Second-order bounds on the dipole moment μ_z of XeF⁺

XeF⁺ has a bond of 1.88 Å, with z pointing from Xe to F. Ĥ is the Coulomb Hamiltonian of 10 electrons (24 more are frozen) in 8 orbitals: 3π⁴ 7σ² 4π⁴ of Hartree–Fock (RHF) in def2-TZVP (whose core potential replaces a further 28 electrons, not counted in the labels), and the span of their 3 most occupied MP2 natural virtuals. Its rounded integrals define a finite-basis problem, not the continuum one. Energies are in Eh, with totals counted from E(RHF) = −427.278 Eh. The Fock levels are 3π −0.979, 7σ −0.945, 4π −0.774, 8σ −0.131 and 5π 0.731. Percentages are uncertified weights of vectors in excitations i → a of the RHF determinant (only the largest are listed).

ψ is the lowest of 326 ¹A₁ states (in C₂v), and A is the dipole moment μ_z, Σqz over all charges q, about the centre of nuclear charge (in D). Operators are projected on these states. Enclose ⟨A⟩ in ψ with a width quadratic in the error of the trial states φ: configuration interaction truncated by excitation rank. A sharp floor under the second level may be used. Bounds are rounded outwards. Widths are taken from the printed bounds; other table entries, intermediate steps and diagnostics use unrounded values.

As exceptions, shares of the width and ratios quoted in the text come from the printed numbers. The bound s on the sine of φ's angle to ψ is rounded up.

The one-electron matrix of A has the rounded eigenvalues −7.76 (×2), −7.1, −5.17 (×2), 0.93, 1.9 (×2), and the frozen electrons add 30.45. Filling the unrounded ones from either end with 5 pairs gives A₋ = −35.6 ≤ A ≤ A₊ = 19.3. The second ¹A₁ level (59% 3π 4π → 8σ²), rounded down, is β = 0.435. A verified Cholesky factorization of Ĥ − β plus a rank-one term proves that only ψ lies below it (this step needs the whole matrix, and is not timed below). Let E and a be the means in φ, r = (Ĥ − E)φ, σ = ‖r‖ and f = (A − a)φ. By Temple and Eckart, the sine of φ's angle to ψ is at most s = σ/√(σ² + (β − E)²).

For x ⊥ φ, subtracting [Ĥ, |x⟩⟨φ| − |φ⟩⟨x|] from A leaves ⟨A⟩ unchanged since ψ is an eigenstate (the hypervirial theorem). In φ, the mean becomes a′ = a − 2⟨r, x⟩ and the spread ρ = ‖f − Kx‖, where K is Ĥ − E projected off φ. Splitting ψ along and across φ then puts ⟨A⟩ between a′ ∓ 2sρ + s²(A∓ − a′ ∓ 2σ‖x‖), and solving Kx ≈ f removes the term linear in s.

CISDTQ has E = −0.0967 and σ = 0.02890, so s = 0.02890/√(0.02890² + 0.5317²) ≈ 0.0543. It has a = −2.043, ‖f‖ = 5.609 and ⟨r, f⟩ = 0.00286. On f, K has mean 1.0022 and root mean square 1.0953, so the best multiple is x = (1.0022/1.0953²) f = 0.835 f, with ρ = 5.609×√(1 − (1.0022/1.0953)²) ≈ 2.26. With x minimizing ρ among m vectors f, Kf, …:
m | ms | ρ | ‖x‖ | a′ | 2sρ | lower | upper
0 | – | 5.61 | 0 | −2.043 | 0.609 | −2.8 | −1.3
1 | 1 | 2.26 | 4.69 | −2.048 | 0.246 | −2.40 | −1.73
2 | 3 | 1.60 | 5.57 | −2.043 | 0.173 | −2.32 | −1.80
4 | 5 | 0.468 | 6.93 | −2.049 | 0.0508 | −2.21 | −1.93
8 | 8 | 0.0211 | 7.15 | −2.048 | 0.00229 | −2.16 | −1.98
16 | 11 | 0.000197 | 7.15 | −2.048 | 2.14×10⁻⁵ | −2.15 | −1.98

At m = 8 the bounds are −2.048 − 0.00229 − 0.00294×(33.55 + 0.41) and −2.048 + 0.00229 + 0.00294×(21.35 + 0.41). The two terms in ρ are then 2.5% of the width, against 81% at m = 0. The last x is 84% 7σ → 8σ and 7.3% 4π → 5π, and its largest contributions to a′ − a are −0.0023 (3π² 7σ² 4π → 8σ² 5π³), −0.0019 (3π³ 7σ² → 8σ² 5π³) and −0.00040 (3π 7σ² 4π² → 8σ² 5π³).

Diagonalization gives −2.048, from which these errors are counted. Each row uses the first m within 15% of its best width, and the last column divides its width by 0.140, the distance from RHF's −2.188 to the uncertified true −2.048 (A₋ or A₊ marks a bound no better than that):
φ | dimension | σ | s | error of a | of the last a′ | width at m = 0 | m used | lower | upper | relative width
RHF | 1 | 0.495 | 0.752 | −0.14 | −0.12 | 51 | 1 | −30 | 19 | 350
CISD | 43 | 0.143 | 0.262 | 0.044 | −0.0099 | 9.8 | 8 | −4.6 | −0.4 | 30
CISDT | 127 | 0.121 | 0.224 | −0.034 | −0.0043 | 7.9 | 8 | −3.9 | −0.8 | 22
CISDTQ | 249 | 0.0289 | 0.0543 | 0.0045 | −0.00025 | 1.5 | 8 | −2.16 | −1.98 | 1.3
CISDTQ5 | 308 | 0.00877 | 0.0165 | −0.00040 | −1.9×10⁻⁵ | 0.40 | 8 | −2.058 | −2.041 | 0.12

From CISD to CISDTQ5, s falls 16-fold, the plain width 24-fold and the corrected one 250-fold. The RHF value, −2.1877, is first excluded by CISDTQ, and CISDTQ5 proves that correlation in this space raises ⟨A⟩ by 0.129 to 0.147 D. ⟨A⟩ is negative, as CISD is the first to prove. Of the uncertified shift, 0.140, changes of occupation (chiefly 3π −0.027, 7σ −0.054, 4π −0.009, 8σ +0.056 and 5π +0.034) supply 0.112. The other 0.028 is off-diagonal, A_pq times the density matrix, with its largest terms from 3π–4π (4×2.34×0.00631 ≈ 0.059), 4π–5π (4×1.86×(−0.00375) ≈ −0.028) and 7σ–8σ (2×3.90×(−0.00182) ≈ −0.014).

Changing Xe–F from 1.88 Å, with new orbitals, CISDTQ5 gives:
Xe–F | RHF | range | s | m | ρ | a′ | lower | upper
1.60 Å | −1.31 | [−28.3, 19.1] | 0.0083 | 8 | 0.0076 | −1.2166 | −1.2186 | −1.2151
2.20 Å | −2.18 | [−44.3, 19.2] | 0.047 | 8 | 0.045 | −2.13 | −2.23 | −2.07
2.50 Å | −1.51 | [−52.9, 18.7] | 0.13 | 8 | 0.096 | −1.9 | −2.8 | −1.5
3.00 Å | 0.22 | [−68.3, 17.3] | 0.44 | 4 | 0.45 | −2 | −16 | 3

So ⟨A⟩ falls at each step up to 2.20 Å.